Raising a lower bound a few operators at a time: one C–C π bond and two lone pairs of the molecule OC=NC1=CO1

The molecule C₃H₃NO₂ (SMILES OC=NC1=CO1, with its heavy atoms numbered from the left). Bond lengths in Å: C4–C5 1.32. We keep 6 electrons in 4 atom-centred combinations of RHF/6-31G orbitals, and freeze the other 38. They are 1 = sp(N), 2 = p(C4), 3 = sp(C5), 4 = p(O6).

Let a_p and b_p remove an up and a down electron from orbital p, and E_pq = a_p†a_q + b_p†b_q. Then H = Σ h_pq E_pq + ½ Σ (pq|rs) (E_pq E_rs − δ_qr E_ps) is defined by these rounded integrals, with h_pq = h_qp and (pq|rs) = (qp|rs) = (rs|pq). Any others are set to zero. That can drop small repulsion integrals, apart from their mean field, which we add to h. With that and the rounding, this H is only a model of the active space. Energies are in millihartree.
h11 = −2083, h22 = −1992, h33 = −1808, h44 = −2262, h12 = 95, h13 = −13, h14 = −3, h23 = −117, h24 = −116, h34 = −51
(11|11) = 740, (11|22) = 331, (11|33) = 185, (11|44) = 202, (22|22) = 641, (22|33) = 319, (22|44) = 338, (33|33) = 627, (33|44) = 284, (44|44) = 796
(12|12) = 4, (23|23) = 4, (24|24) = 3
(11|12) = 10, (11|13) = −8, (11|14) = −4, (11|23) = −11, (11|24) = −4, (22|12) = 9, (22|23) = −10, (22|24) = −3, (22|34) = 3, (33|12) = 6, (33|13) = −6, (33|23) = −5, (33|34) = 3, (44|12) = 4, (44|14) = −3, (44|23) = −2, (44|24) = −5, (44|34) = 2

E₀ is the lowest energy of this finite-basis H for 6 electrons with total spin 0. ⟨H⟩ is linear in the moments γ_pq = ⟨E_pq⟩ and Γ(pq|rs) = ⟨E_pq E_rs⟩ − δ_qr γ_ps, the spin-free one- and two-electron reduced density matrices (RDMs). As H is real, we can take the state to be real, with γ_pq = γ_qp and Γ(pq|rs) = Γ(rs|pq) = Γ(qp|sr). Minimizing ⟨H⟩ over all values of the moments that meet a chosen set of necessary conditions is a semidefinite program, and gives a lower bound (the variational 2-RDM method, or bootstrap).

Our operators are the excitations E_pq, the triplet excitations M_pq = √6 b_p†a_q, the singlet pairs S_pq = b_q a_p + b_p a_q, the triplet pairs T_pq = √6 a_q a_p, the hole pairs S† and T†, and c_p = √2 a_p and c†. The square roots only clear fractions. Averaging a state over all directions of its spin leaves γ and Γ unchanged, so we always do so, for trial states too. Then γ and Γ determine the averages of our operators' products. Normal ordering gives
⟨E_pq†E_rs⟩ = δ_pr γ_qs + Γ(qp|rs)
⟨M_pq†M_rs⟩ = 3δ_pr γ_qs − Γ(qp|rs) − 2Γ(qs|rp)
⟨S_pq†S_rs⟩ = Γ(pr|qs) + Γ(ps|qr)
⟨T_pq†T_rs⟩ = Γ(pr|qs) − Γ(ps|qr)
For holes, add 2δ_pq w_rs + 2δ_rs w_pq − δ_ps w_rq − δ_rq w_ps to each Γ(pq|rs), where w = δ − γ.

The N-representability conditions that we impose are:
- Sum rules, two for the number of electrons and one for the total spin: R = Σ γ_pp − 6, R_pq = Σ_r Γ(pq|rr) − 5γ_pq and V_pq = Σ_r Γ(pr|rq) + γ_pq are zero.
- Box bounds: 0 ≤ γ_pp ≤ 2, 0 ≤ Γ(pp|qq) ≤ 4, and any other γ is within ±1 and Γ within ±2.
- ⟨A†A⟩ ≥ 0 for each single operator A above.
- The square O†O has ⟨O†O⟩ ≥ 0 for every real combination O of the operators in a chosen basis, so that their moment matrix ⟨A†B⟩ is positive semidefinite. It has a block for each type of operator, and the constant 1 counts as type E. Complete blocks give the P (S, T), Q (S†, T†) and G (E, M) conditions. With only two holes, Q alone would already be exact.

This H is small enough to diagonalize, so we do that first. To make a trial state, we take the main kets of the exact lowest state, and optimize and round their amplitudes. This trial state, which we don't normalize, gives an upper bound. In its kets, pq creates the singlet pair a_p†b_q† + a_q†b_p†, and pp creates a_p†b_p†.
ψ = 200|11 33 44⟩ + 165|11 23 44⟩ − 66|12 33 44⟩ + 58|11 22 44⟩ + 54|11 24 33⟩ + 47|13 22 44⟩ − 41|11 22 34⟩ + 16|14 22 33⟩ + 11|22 33 44⟩ + 7|11 22 33⟩
Its energy is U ≈ −7853.267, and its correlation energy, counted from the determinant of its most occupied natural orbitals, is 19.4. The orbitals hold 1.89, 0.77, 1.43 and 1.92 electrons, each rounded separately. By the gap we mean U minus the lower bound, and by a gain or loss a rise or fall of the lower bound. We also solve with complete blocks beforehand, and use that bound and E₀ to judge our progress and decide when to stop.

We start with an empty basis. The bound is then −8636.

At each step we look for single operators or small groups that would rule out the current minimizer, and shortlist them, mainly by cheap estimates that use ψ. We try each candidate by solving again, and keep the one that raises the bound most per operator. Those that we show or work through are picked afterwards: the winner, and a sample that favours large gains and violations. Choices are made before rounding, and ties or very near ties are broken arbitrarily. Gains, losses and computed bounds follow from the rounded gaps, so a very small gain or loss shows as zero. Moments, matrix entries, weights and other diagnostics are each rounded from unrounded values, so they can disagree in the last digits, or show as zero when small. Numbers are computed in floating point unless they are called proved. Proved bounds are rounded outwards, and the windows between them come from the printed numbers, as do percentages. By the minimizer we mean the optimal moments, taken near their analytic centre if they aren't unique.

The dual solution is a certificate: it writes ⟨H⟩ as the bound plus nonnegative terms, such as weighted squares. A term's slack is its value in ψ, so the slacks add up to the gap and show where the bound, or ψ, falls short. In a tight certificate, an operator's square can therefore have a large weight only if the operator nearly annihilates ψ. A certificate's split into squares isn't unique, so squares that we quote in different places can come from different splits. In tables, O combines the new operators, and perhaps some already in the basis, so that its square has a negative average at the minimizer.

Step 1. The gap is 783. We try 22 candidates, and show 6.
Terms with most slack, taking at most one from each block: 226(1 − γ24) has 155; 220(1 + γ12) has 138; 72(1 − γ34) has 87.
The off-diagonal moments that lower the minimizer's energy most, relative to ψ, are γ24 = 1 (0.31 in ψ; coefficient −232 in ⟨H⟩, counting every term with this moment), γ34 = 1 (−0.20 in ψ; coefficient −102 in ⟨H⟩) and γ12 = −1 (−0.37 in ψ; coefficient 190 in ⟨H⟩).
add | O | ⟨O†O⟩ | in ψ | gain
1, E12 | E12 + 0.6 | −0.84 | 0.10 | 143
M32, M34, M44 | M44 − 0.9 M32 + 0.9 M34 | −24 | 2.2 | 22
T13, T23 | T23 + 0.7 T13 | −4.1 | 1.0 | 72
c1†, c2† | c1† − 0.6 c2† | −0.84 | 0.11 | 189
c1†, c2†, c3†, c4† | c4† + 0.8 c3† + 0.6 c1† + 0.5 c2† | −3.6 | 0.05 | 511
c2†, c4† | c4† + 0.6 c2† | −0.84 | 0.15 | 176
We keep c1†, c2†, c3† and c4†. The operator c2† − 3.3 c1† puts an electron into the combination of orbitals φ2 − 3.3φ1 (where φ_p is orbital p), which already holds 2.00 electrons. So its square averages to only 0.021 in ψ, against 1.2 for c2† alone. The new certificate has c2† in the square of c2† + 0.71 c4† + 0.67 c3† − 0.66 c1†, with weight 184.

Step 2. The gap is 272.2. We try 22 candidates, and show 7.
Off the diagonal, the energy is lowered most by Γ(22|23) = 2 (0.25 in ψ; coefficient −20 in ⟨H⟩), Γ(11|12) = −2 (−0.36 in ψ; coefficient 20 in ⟨H⟩), γ23 = 0.92 (0.79 in ψ; coefficient −234 in ⟨H⟩) and Γ(11|13) = 2 (0.24 in ψ; coefficient −16 in ⟨H⟩).
Gains from some candidates: M11 and M13 → 22.5; M11 and M31 → 24.2; M22 and M32 → 26.0; M33, M41 and M42 → 30.0; M41, M42 and M44 → 35.7; S22 and S23 → 25.6; S14† and S24† → 19.7.
A larger group can help where its members can't. So when progress is slow, we may also add many of a block's operators at once, and repeatedly drop those that the certificate needs least. Of the groups along the way that are small enough for one step (never over 14) and keep over 15% of the gain that the pruning starts with, we take the one that gains most per operator. Blocks that are hardly violated or lack fewer than four operators are left out. A dash means that the operators added gain too little to be worth pruning, or that pruning left no such group.
block | lowest eigenvalue if complete | missing operators | gain from all | group left by pruning | its gain | per operator
E | −10 | 17 | 248.9 | 1, E11, E12, E13, E21, E22, E23, E32, E33, E41, E42, E43 | 240.0 | 20.0
M | −23 | 16 | 270.6 | M11, M12, M13, M22, M23, M24, M31, M32, M42, M43 | 216.5 | 21.7
S | −10 | 10 | 187.1 | S11, S12, S13, S22, S23, S24, S33, S34 | 151.3 | 18.9
S† | −11 | 10 | 237.0 | S12†, S13†, S14†, S22†, S23†, S24†, S33†, S34† | 214.7 | 26.8
T | −2.3 | 6 | 17.3 | – | – | –
T† | −3.0 | 6 | 17.6 | – | – | –
We keep S12†, S13†, S14†, S22†, S23†, S24†, S33† and S34†.

Step 3. The gap is 57.5. We try 22 candidates, and show 11.
Terms with most slack: 8.0(2 − Γ(11|24)) has 11; 6.0(2 − Γ(23|42)) has 10.
(a) The minimizer has Γ(24|24) = −2 (0.02 in ψ; coefficient 3 in ⟨H⟩), Γ(11|24) = 2 (0.61 in ψ; coefficient −8 in ⟨H⟩), γ11 = 1.87, γ22 = 0.77, γ44 = 1.92, Γ(11|11) = 1.73 and Γ(24|42) = −0.62. For O = E42 + 0.8 E24 − 0.6 E11,
⟨O†O⟩ = [γ22 + Γ(24|42)] + 0.64[γ44 + Γ(24|42)] + 0.36[γ11 + Γ(11|11)] + 1.6Γ(24|24) − 2.16Γ(11|24) = 0.15 + 0.83 + 1.30 − 3.20 − 4.32 = −5.24, against 1.0 in ψ.
Adding E11, E24 and E42 would constrain Γ(11|24) and Γ(24|24), whose box-bound terms have slack 11 + 6 = 17. They gain 16.1.
(b) The minimizer has Γ(11|14) = 2 (0.09 in ψ; coefficient −8 in ⟨H⟩). For A = S11† and B = S14†,
⟨A†A⟩ = 4 − 4γ11 + 2Γ(11|11) = 0
⟨A†B⟩ = −2γ14 + 2Γ(11|14) = 3.79, ⟨B†B⟩ = 2 − γ11 − γ44 + Γ(11|44) + Γ(14|41) = 0.00
So O = A − B has ⟨O†O⟩ = −7.6, against 0.02 in ψ.
Adding S11† would constrain Γ(12|12) and Γ(11|14), whose box-bound terms have slack 8 + 4 = 12. It gains 14.1.
(c) The minimizer has Γ(22|34) = −1.84 (−0.26 in ψ; coefficient 6 in ⟨H⟩), Γ(22|33) = 0.89, Γ(22|44) = 1.44, Γ(23|32) = 0.24 and Γ(23|42) = 2. For O = M42 − 0.9 M32,
⟨O†O⟩ = [3γ22 − 2Γ(22|44) − Γ(24|42)] + 0.81[3γ22 − 2Γ(22|33) − Γ(23|32)] + 1.8[2Γ(22|34) + Γ(23|42)] = 0.05 + 0.23 − 3.02 = −2.74, against 0.08 in ψ.
Adding M32 and M42 would constrain Γ(23|42), whose box-bound term has slack 10. They gain 9.2.
Gains from other candidates: E32 and E42 → 9.6; M11 and M14 → 3.5; M11 and M41 → 3.7; M12 and M14 → 8.7; M21 and M41 → 10.8; M41 and M44 → 3.6; S44† → 12.2; T12† and T14† → 10.7.
We keep S11†, which puts a singlet pair into sp(N). To see why S11† and S12† go together, note that S11†|22 33 44⟩ = −S12†|12 33 44⟩. These kets have amplitudes 11 and −66 in ψ, so they cancel in S11† − 0.17 S12†. Its square averages to 0.000002 in ψ, against 0.0040 for S11† alone. The new certificate has S11† in the square of S11† − 0.16 S12† + 0.003 S22† + …, with weight 377, and its cross terms with S11† supply all of the coefficient 4 of Γ(12|12) in ⟨H⟩.

Step 4. The gap is 43.4. We try 22 candidates, and show 7.
Off the diagonal, the energy is lowered most by Γ(12|33) = −2 (−0.62 in ψ; coefficient 12 in ⟨H⟩), Γ(11|24) = 2 (0.61 in ψ; coefficient −8 in ⟨H⟩), Γ(11|23) = 2 (1.53 in ψ; coefficient −22 in ⟨H⟩) and Γ(22|34) = −1.85 (−0.26 in ψ; coefficient 6 in ⟨H⟩).
The minimizer has Γ(12|41) = −1.72 (−0.33 in ψ; coefficient 0 in ⟨H⟩), γ11 = 1.88, γ22 = 0.77, Γ(11|11) = 1.76, Γ(11|24) = 2, Γ(22|44) = 1.43 and Γ(24|42) = −0.62. For O = M42 − 0.9 M11,
⟨O†O⟩ = [3γ22 − 2Γ(22|44) − Γ(24|42)] + 0.81[3γ11 − 3Γ(11|11)] + 1.8[Γ(11|24) + 2Γ(12|41)] = 0.07 + 0.29 − 2.59 = −2.23, against 0.28 in ψ.
Adding M11 and M42 would constrain Γ(11|24), whose box-bound term has slack 11.1. They gain 10.1.
Other candidates:
add | O | ⟨O†O⟩ | in ψ | gain
E24, E32, E42 | E42 + 0.6 E24 − 0.6 E32 | −3.9 | 0.47 | 15.4
E32, E33, E42 | E42 − 0.9 E32 + 0.5 E33 | −4.1 | 0.14 | 14.3
E32, E42 | E42 − 0.8 E32 | −2.4 | 0.22 | 9.6
S44† | S44† + 0.9 S22† | −6.2 | 1.2 | 8.2
T12†, T14† | T12† − T14† | −5.5 | 0 | 10.8
T23†, T24† | T23† + T24† | −6.6 | 0 | 9.8
We keep S44†, which puts a singlet pair into p(O6). Since S44† puts an electron into the nearly full p(O6), it nearly annihilates ψ, and its square averages to only 0.0016 there. The new certificate has S44† in the square of S44† + 0.17 S24† + 0.07 S34† + 0.002 S22† + …, with weight 346, and its cross terms with S44† supply all of the coefficient 3 of Γ(24|24) in ⟨H⟩.

Step 5. The gap is 35.2. We try 22 candidates, and show 10.
(a) The minimizer has Γ(11|34) = 1.30 (−0.40 in ψ; coefficient 0 in ⟨H⟩) and Γ(13|41) = −1.47 (0.22 in ψ; coefficient 0 in ⟨H⟩). For A = T13† and B = T14†,
⟨A†A⟩ = 6 − 3γ11 − 3γ33 + Γ(11|33) − Γ(13|31) = 0
⟨A†B⟩ = −3γ34 + Γ(11|34) − Γ(13|41) = 3.34, ⟨B†B⟩ = 6 − 3γ11 − 3γ44 + Γ(11|44) − Γ(14|41) = 0
So O = A − B has ⟨O†O⟩ = −6.7, against 0 in ψ.
Adding T13† and T14† gains 10.0.
(b) The minimizer has Γ(22|34) = −1.91 (−0.26 in ψ; coefficient 6 in ⟨H⟩), Γ(23|42) = 2 (0.35 in ψ; coefficient 0 in ⟨H⟩), Γ(22|33) = 0.84, Γ(22|44) = 1.42, Γ(23|32) = 0.26 and Γ(24|42) = −0.65. For O = T23 + 0.8 T24,
⟨O†O⟩ = [Γ(22|33) − Γ(23|32)] + 0.64[Γ(22|44) − Γ(24|42)] + 1.6[Γ(22|34) − Γ(23|42)] = 0.58 + 1.32 − 6.26 = −4.36, against 0.93 in ψ.
Adding T23 and T24 would constrain Γ(23|42), whose box-bound term has slack 9.9. They gain 8.4.
(c) The minimizer has Γ(11|34) = 1.30 (−0.40 in ψ; coefficient 0 in ⟨H⟩) and Γ(11|24) = 2 (0.61 in ψ; coefficient −8 in ⟨H⟩). For A = M41, B = M31 and C = M21,
⟨A†A⟩ = 3γ11 − 2Γ(11|44) − Γ(14|41) = 0.20
⟨A†B⟩ = −2Γ(11|34) − Γ(13|41) = −1.14, ⟨B†B⟩ = 3γ11 − 2Γ(11|33) − Γ(13|31) = 1.59
⟨A†C⟩ = −2Γ(11|24) − Γ(12|41) = −2.26, ⟨B†C⟩ = −2Γ(11|23) − Γ(12|31) = −2.68, ⟨C†C⟩ = 3γ11 − 2Γ(11|22) − Γ(12|21) = 3.48
So O = A + 0.8B + 0.7C has ⟨O†O⟩ = −5.1, against 0.14 in ψ.
Adding M21, M31 and M41 would constrain Γ(11|24) and Γ(11|23), whose box-bound terms have slack 11.1 + 8.4 = 19.5. They gain 26.9.
Gains from other candidates: E32 and E42 → 9.9; M11, M22 and M43 → 9.5; M21 and M41 → 11.1; M22 and M43 → 9.5; T12† and T14† → 11.2; T23† and T24† → 10.0; T23† and T34† → 11.2.
We keep M21, M31 and M41. The operator M21 + 1.5 M31 puts an electron into the bonding combination of p(C4) and sp(C5), φ2 + 1.5φ3, which already holds 1.96 electrons. So its square averages to only 0.42 in ψ, against 3.5 for M21 alone. The new certificate has M21 in the square of M31 + 0.81 M21 + 0.44 M41, with weight 11.

Step 6. The gap is 8.30. We try 22 candidates, and show 8.
Terms with most slack: 4.0(2 + Γ(12|33)) has 5.5; the square of M31 + 0.76 M21 + 0.27 M41 with weight 12 has 2.3.
The minimizer has Γ(12|33) = −2 (−0.62 in ψ; coefficient 12 in ⟨H⟩), Γ(12|44) = 0.71 (−0.73 in ψ; coefficient 8 in ⟨H⟩), γ22 = 0.78, γ33 = 1.41, γ44 = 1.92, Γ(12|21) = −0.60, Γ(33|33) = 0.87, Γ(33|44) = 2.69 and Γ(44|44) = 1.84. For O = E12 + 0.8 E33 − 0.5 E44,
⟨O†O⟩ = [γ22 + Γ(12|21)] + 0.64[γ33 + Γ(33|33)] + 0.25[γ44 + Γ(44|44)] + 1.6Γ(12|33) − Γ(12|44) − 0.8Γ(33|44) = 0.18 + 1.46 + 0.94 − 3.20 − 0.71 − 2.15 = −3.48, against 0.19 in ψ.
Adding E12, E33 and E44 would constrain Γ(12|33), whose box-bound term has slack 5.5. They gain 5.49.
Other candidates:
add | O | ⟨O†O⟩ | in ψ | gain
E12, E33 | E12 + 0.6 E33 | −1.4 | 0.29 | 5.44
M32 | M31 − M32 + 0.6 M21 | −2.2 | 0.76 | 5.19
M33 | M31 + 0.9 M21 + 0.7 M33 | −1.2 | 0.88 | 5.25
M42 | M41 + M42 | −2.6 | 0.24 | 5.57
T13, T23 | T23 + 0.7 T13 | −3.0 | 1.0 | 4.81
T13†, T23† | T13† + T23† | −5.6 | 0 | 5.61
T14†, T24† | T14† − T24† | −5.6 | 0 | 5.61
We keep M42, which moves an electron from p(C4) to p(O6) and flips its spin. Since M42 puts an electron into the nearly full p(O6), it nearly annihilates ψ, and its square averages to only 0.10 there. The new certificate has M42 in the square of M41 + 0.27 M42 + 0.24 M21, with weight 7.3.

If a square averages to −v at the minimizer, forcing it up to zero should raise the bound by about kv²/2, where k is its stiffness. A new operator often gains more than that, since it allows other squares too. One extra solve gives the stiffness of every square: 1/k = gᵀ(∇²Φ)⁻¹g, where g is the gradient of that average with respect to the independent moments, and Φ = −μ Σ log det is the interior-point solver's barrier, summed over the blocks and scalar inequalities, at the central path's point with μ = gap/200. These estimates can be a poor guide, so we leave them out at steps where box bounds account for much of the gap, and out of a step's table, or its set of worked examples, if that has an estimate far above the gap.

Step 7. The gap is 2.725. We try 22 candidates, and show 10.
Slack in each block or other part of the certificate, leaving out any that rounds to zero: M 2.39, S† 0.34.
(a) The minimizer has Γ(12|31) = −1.02 (−0.84 in ψ; coefficient 0 in ⟨H⟩), γ11 = 1.89, Γ(12|21) = −0.60 and Γ(13|31) = −1.27. For O = E31 + 0.7 E21,
⟨O†O⟩ = [γ11 + Γ(13|31)] + 0.49[γ11 + Γ(12|21)] + 1.4Γ(12|31) = 0.620 + 0.632 − 1.428 = −0.176, against 0.065 in ψ.
Adding E21 and E31 would give the enlarged matrix the lowest eigenvalue −0.11, whose eigenvector's square has stiffness 660, which suggests a gain of 4.0, except that a gain can't exceed the gap. They gain 1.530.
(b) The minimizer has Γ(23|44) = 1.353 (1.55 in ψ; coefficient −4 in ⟨H⟩), γ22 = 0.777, γ23 = 0.786, γ33 = 1.41, Γ(22|44) = 1.44, Γ(24|42) = −0.65, Γ(24|43) = −0.64, Γ(33|44) = 2.70 and Γ(34|43) = −1.31. For O = M42 − 0.9 M43,
⟨O†O⟩ = [3γ22 − 2Γ(22|44) − Γ(24|42)] + 0.81[3γ33 − 2Γ(33|44) − Γ(34|43)] − 1.8[3γ23 − 2Γ(23|44) − Γ(24|43)] = 0.10 + 0.11 − 0.53 = −0.32, against 0.030 in ψ.
Adding M43 would give eigenvalue −0.19 and stiffness 1.9, so we expect 0.034. It gains 2.411.
(c) The minimizer has Γ(11|23) = 1.70 (1.53 in ψ; coefficient −22 in ⟨H⟩). For A = M31, B = M21, C = M42 and D = M32,
⟨A†A⟩ = 3γ11 − 2Γ(11|33) − Γ(13|31) = 1.648
⟨A†B⟩ = −2Γ(11|23) − Γ(12|31) = −2.389, ⟨B†B⟩ = 3γ11 − 2Γ(11|22) − Γ(12|21) = 3.462
⟨A†C⟩ = −2Γ(12|43) − Γ(13|42) = −0.100, ⟨B†C⟩ = −3Γ(12|42) = 0.154, ⟨C†C⟩ = 3γ22 − 2Γ(22|44) − Γ(24|42) = 0.097
⟨A†D⟩ = 3γ12 − 2Γ(12|33) − Γ(13|32) = −0.372, ⟨B†D⟩ = −3Γ(12|32) = 0.455, ⟨C†D⟩ = −2Γ(22|34) − Γ(23|42) = 0.131, ⟨D†D⟩ = 3γ22 − 2Γ(22|33) − Γ(23|32) = 0.34
So O = A + 0.7B − 0.44C + 0.37D has ⟨O†O⟩ = −0.024, against 0.18 in ψ.
Adding M32 would give eigenvalue −0.018 and stiffness 0.43, so we expect less than 0.001. It gains 0.149.
Gains from other candidates: E11, E23 and E32 → 0.758; E12 and E13 → 0.551; M11 → 0.485; M11, M23 and M32 → 2.458; T12, T13 and T14 → 0.368; T12† and T13† → 2.252; T24† and T34† → 2.252.
We keep M43, which moves an electron from sp(C5) to p(O6) and flips its spin. The operator M43 − 1.5 M42 takes an electron from the antibonding combination of sp(C5) and p(C4), φ3 − 1.5φ2, which holds only 0.24 electrons. So its square averages to only 0.052 in ψ, against 0.16 for M43 alone. The new certificate has M43 in the square of M42 − 0.75 M43 − 0.08 M21 + …, with weight 10, and its cross terms with M43 supply −46 of the coefficient −234 of γ23 in ⟨H⟩.

Step 8. The gap is 0.314. We try 23 candidates, and show 8.
Slack by part: M 0.289, S† 0.025.
(a) The minimizer has Γ(13|41) = 0.13 (0.22 in ψ; coefficient 0 in ⟨H⟩) and Γ(12|41) = −0.299 (−0.332 in ψ; coefficient 0 in ⟨H⟩). For A = M11, B = M42, C = M43 and D = M21,
⟨A†A⟩ = 3γ11 − 3Γ(11|11) = 0.34
⟨A†B⟩ = −Γ(11|24) − 2Γ(12|41) = 0.017, ⟨B†B⟩ = 3γ22 − 2Γ(22|44) − Γ(24|42) = 0.10
⟨A†C⟩ = −Γ(11|34) − 2Γ(13|41) = 0.049, ⟨B†C⟩ = 3γ23 − 2Γ(23|44) − Γ(24|43) = 0.11, ⟨C†C⟩ = 3γ33 − 2Γ(33|44) − Γ(34|43) = 0.17
⟨A†D⟩ = −3Γ(11|12) = 1.08, ⟨B†D⟩ = −3Γ(12|42) = 0.16, ⟨C†D⟩ = −Γ(12|43) − 2Γ(13|42) = −0.14, ⟨D†D⟩ = 3γ11 − 2Γ(11|22) − Γ(12|21) = 3.49
So O = A + 0.7B − 0.7C − 0.4D has ⟨O†O⟩ = −0.15, against 0.011 in ψ.
Adding M11 would give eigenvalue −0.082 and stiffness 20, so we expect 0.067. It gains 0.156.
(b) The minimizer has Γ(13|41) = 0.13 (0.22 in ψ; coefficient 0 in ⟨H⟩) and Γ(11|34) = −0.32 (−0.40 in ψ; coefficient 0 in ⟨H⟩). For A = T13† and B = T14†,
⟨A†A⟩ = 6 − 3γ11 − 3γ33 + Γ(11|33) − Γ(13|31) = 0
⟨A†B⟩ = −3γ34 + Γ(11|34) − Γ(13|41) = 0.17, ⟨B†B⟩ = 6 − 3γ11 − 3γ44 + Γ(11|44) − Γ(14|41) = 0
So O = A − B has ⟨O†O⟩ = −0.34, against 0 in ψ.
Adding T13† and T14† would give eigenvalue −0.17 and stiffness 7.4, so we expect 0.11. They gain 0.187.
(c) The minimizer has Γ(22|34) = −0.350 (−0.26 in ψ; coefficient 6 in ⟨H⟩), γ22 = 0.766, Γ(22|33) = 0.84, Γ(22|44) = 1.418, Γ(23|32) = 0.25, Γ(23|42) = 0.445 and Γ(24|42) = −0.633. For O = M42 − 0.6 M32,
⟨O†O⟩ = [3γ22 − 2Γ(22|44) − Γ(24|42)] + 0.36[3γ22 − 2Γ(22|33) − Γ(23|32)] + 1.2[2Γ(22|34) + Γ(23|42)] = 0.095 + 0.132 − 0.306 = −0.079, against 0.025 in ψ.
Adding M32 would give eigenvalue −0.066 and stiffness 1.0, so we expect 0.002. It gains 0.223.
Gains from other candidates: E32 and E42 → 0.129; M11, M22 and M34 → 0.237; M22 → 0.062; T12†, T13† and T14† → 0.251; T23† and T24† → 0.187.
We keep M32, which moves an electron from p(C4) to sp(C5) and flips its spin. The new certificate has M32 in the square of M42 − 0.54 M43 − 0.18 M32 − 0.03 M21 + …, with weight 17.

With 20 operators added, the bound is −7853.358 and the gap is 0.091. We stop here, because little is left to gain in this way.

To judge what completing one block would gain, we can add up kv²/2 over the negative eigenvectors that it would have at the last minimizer:
block | lowest eigenvalue | Σ kv²/2 | gain
E | −0.025 | <0.001 | 0.084
M | −0.028 | <0.001 | 0.084
S | 0.0003 | 0 | 0.000
T | 0.0001 | 0 | 0.000
T† | −0.040 | <0.001 | 0.084
Completing every block, which gives all of P, Q and G, would leave a gap of 0.007. Adding the T1 and T2 conditions as well, ⟨O†O + OO†⟩ ≥ 0 for every cubic O, would leave 0.007.

Every eigenstate is also stationary, with ⟨[H, E_pq]⟩ = 0, which is linear in the same moments.
This is what the most violated of these conditions would have gained at step 1, where the gap was 783 and our choice gained 511:
condition | value at the minimizer | gain
⟨[H, E13]⟩ = 0 | 334 | 1
⟨[H, E14]⟩ = 0 | 399 | 0
⟨[H, E23]⟩ = 0 | 431 | 6
⟨[H, E24]⟩ = 0 | −269 | 1
⟨[H, E34]⟩ = 0 | −802 | 1
Imposing them for all p and q gains 10 at that step, 0.000 with the final basis, and 0.000 with complete blocks.

For a proof in whole numbers, we take the conditions that we chose, and leave out operators or split blocks wherever that loses little. We then search for whole numbers near their sum-of-squares certificate for 40⟨H⟩, by lattice reduction and simulated annealing. Each Gram matrix Z below is given by its lower triangle. It is positive semidefinite, since in Gaussian elimination every pivot is positive, and so Σ Z_AB ⟨A†B⟩ ≥ 0.

M42: 654
M41: 78 576
M43: −354 0 202
M21: 0 160 13 46
M32: −100 0 50 2 20
M31: 13 20 −6 6 −2 2
Pivots: 654, 567, 7.2, 0.66, 0.41, 0.006

S14†: 17024
S11†: 120 15434
S13†: 950 380 13698
S12†: 2560 −2480 2940 12268
S44†: 140 0 0 0 12046
S34†: 540 0 200 0 960 12030
S24†: −2483 0 0 200 2300 2580 9352
S33†: −9 0 420 0 0 980 75 8231
S23†: 39 0 −2563 540 0 2400 830 3051 5916
S22†: 0 40 3 −2500 30 0 2340 40 2951 3875
Pivots: 17024, 15433, 13636, 10880, 12045, 11934, 7999, 8136, 3751, 0.28

Single squares, with |O|² = O†O: 90|T13†|² + 1706|T12†|²
Sum rules: −740 R − 6955 R11 + 5598 R12 − 1080 R13 − 400 R14 + 6313 R22 − 6736 R23 − 4800 R24 + 571 R33 − 1820 R34 − 837 R44 − 9113 V11 + 5122 V12 − 1080 V13 − 400 V14 − 1243 V22 − 5868 V23 − 4800 V24 − 4493 V33 − 1860 V34 − 7335 V44
Subtract the averages of all these from 40⟨H⟩. For example, these coefficients of 40⟨H⟩ split as follows:
γ12: 7600 = 456 (M) + 30012 (S†) − 22868 (sum rules)
γ23: −9360 = −2124 (M) − 35048 (S†) + 27812 (sum rules)
γ24: −9280 = −28480 (S†) + 19200 (sum rules)
γ34: −4080 = −11320 (S†) + 7240 (sum rules)
Γ(11|23): −880 = −24 (M) + 5880 (S†) − 6736 (sum rules)
Γ(12|33): 480 = 8 (M) − 5126 (S†) + 5598 (sum rules)
Every moment cancels, and the remainder is −314136.
So E₀ ≥ −314136/40. The computed bound was −7853.358, so this shorter proof gives up 0.042.

With the trial state, we have proved −7853.400 ≤ E₀ ≤ −7853.266, a window of 0.134, or 0.69% of ψ's correlation energy. Our earlier diagonalization gave E₀ ≈ −7853.273, so the lower bound is off by 0.127 and the upper by 0.007.